Anisotropic chiral Rabi model: seventh level of a sector

A doublet (σz = ±1, σ₊ = σ₋† = |↑⟩⟨↓|) couples to untruncated oscillators a and b. In units of a's quantum,
H = a†a + 0.5b†b + 1.5σz + 0.2(aσ₊ + a†σ₋) + 0.6(b†σ₊ + bσ₋).
Enclose the seventh-lowest eigenvalue E among the states that H connects to |0,0,↓⟩ (no quanta in a, none in b).

Bounds are rounded outwards (lower ones down, upper ones up). Gaps and percentage errors come from the printed numbers.

aσ₊ annihilates |0,0,↓⟩, and b†σ₊ and a†σ₋ alternately generate |0,0,↓⟩, |0,1,↑⟩, |1,1,↓⟩, |1,2,↑⟩, |2,2,↓⟩, …. In this chain d(n) = ⟨n|H|n⟩ and β(n) = ⟨n−1|H|n⟩², counting sites from 0.
|j,j,↓⟩: d(2j) = j + 0.5j − 1.5 = 1.5j − 1.5, β(2j) = 0.04j.
|j,j+1,↑⟩: d(2j+1) = j + 0.5(j+1) + 1.5 = 1.5j + 2, β(2j+1) = 0.36(j+1).
Thus d = −1.5, 2, 0, 3.5, 1.5, 5, 3, 6.5, … and β = 0, 0.36, 0.04, 0.72, 0.08, 1.08, 0.12, 1.44, ….

For any weight q > 0, a link can lower the energy by at most qψ(n)² + (β/q)ψ(n−1)², by a completed square. So H ≥ diag R, with R(n) = d(n) − q(n) − β(n+1)/q(n+1) and q(0) = 0. For the tail, q(2j) = 0.25j and q(2j+1) = 0.75(j+1) give
R(2j) = 1.5j − 1.5 − 0.25j − 0.48 = 1.25j − 1.98,
R(2j+1) = 1.5j + 2 − 0.75(j+1) − 0.16 = 0.75j + 1.09.
Beyond site 11, R(n) ≥ R(12) = 5.52 ≥ x = 3.994, so there the pivots of H − x, eliminated inwards by p(n) = d(n) − x − β(n+1)/p(n+1), are at least q(n). From q(12) = 1.5, rounding down:
p(11): 5.506 − 0.24/1.5 → 5.346
p(10): 2.006 − 2.16/5.346 → 1.601
p(9): 4.006 − 0.2/1.601 → 3.881
p(8): 0.506 − 1.8/3.881 → 0.042
p(7): 2.506 − 0.16/0.042 → −1.304
p(6): −0.994 + 1.44/1.304 → 0.11
p(5): 1.006 − 0.12/0.11 → −0.085
p(4): −2.494 + 1.08/0.085 → 10.211
p(3): −0.494 − 0.08/10.211 → −0.502
p(2): −3.994 + 0.72/0.502 → −2.56
p(1): −1.994 + 0.04/2.56 → −1.979
p(0): −5.494 + 0.36/1.979 → −5.313
With six negative pivots, Sylvester's law of inertia allows at most six levels below x, so E ≥ 3.994.

Cutting the chain after site 11 can only raise each level (Ritz). At x = 3.996, rounding up:
p(11): 5.504 → 5.504
p(10): 2.004 − 2.16/5.504 → 1.612
p(9): 4.004 − 0.2/1.612 → 3.88
p(8): 0.504 − 1.8/3.88 → 0.041
p(7): 2.504 − 0.16/0.041 → −1.398
p(6): −0.996 + 1.44/1.398 → 0.035
p(5): 1.004 − 0.12/0.035 → −2.424
p(4): −2.496 + 1.08/2.424 → −2.05
p(3): −0.496 + 0.08/2.05 → −0.456
p(2): −3.996 + 0.72/0.456 → −2.417
p(1): −1.996 + 0.04/2.417 → −1.979
p(0): −5.496 + 0.36/1.979 → −5.314
Seven are negative, so E < 3.996.

Likewise, with more digits and enough sites to converge, for levels 1 to 8:
level | uncoupled | lower | upper
1 | −1.5 | −1.6008 | −1.6007
2 | 0 | −0.2128 | −0.2127
3 | 1.5 | 1.1835 | 1.1836
4 | 2 | 2.1149 | 2.1150
5 | 3 | 2.5864 | 2.5865
6 | 3.5 | 3.7213 | 3.7214
7 | 4.5 | 3.9945 | 3.9946
8 | 5 | 5.3207 | 5.3208
Levels 6 and 7 stay at least 0.273 apart.

Levels 6 to 8 have the mean spacing D ≈ 0.800. Each row is a separate certificate, whose pivots keep more digits than the worked ones.
last site kept | lower (pivots) | upper (chain cut there) | gap/D | time
6 | 3.02 (tail) | 5.34 | 2.9 | 3 ms
7 | 3.02 (tail) | 5.33 | 2.9 | 3 ms
9 | 3.990 | 4.008 | 0.023 | 4 ms
10 | 3.9938 | 3.9972 | 0.0043 | 4 ms
12 | 3.9945840 | 3.9945905 | 8.1e-6 | 4 ms
14 | 3.9945858277 | 3.9945858323 | 5.8e-9 | 4 ms
(tail): set by the least R further out.

The uncertified eigenvector's largest weights are 87% on |4,4,↓⟩ and 10% on |4,5,↑⟩, with ⟨a†a⟩ ≈ 3.99, ⟨b†b⟩ ≈ 4.10 and ⟨σz⟩ ≈ −0.772. Second-order perturbation theory about site 8 gives 4.5 − 0.16/2 − 1.8/3.5 ≈ 3.906, which is too low by 11% of D.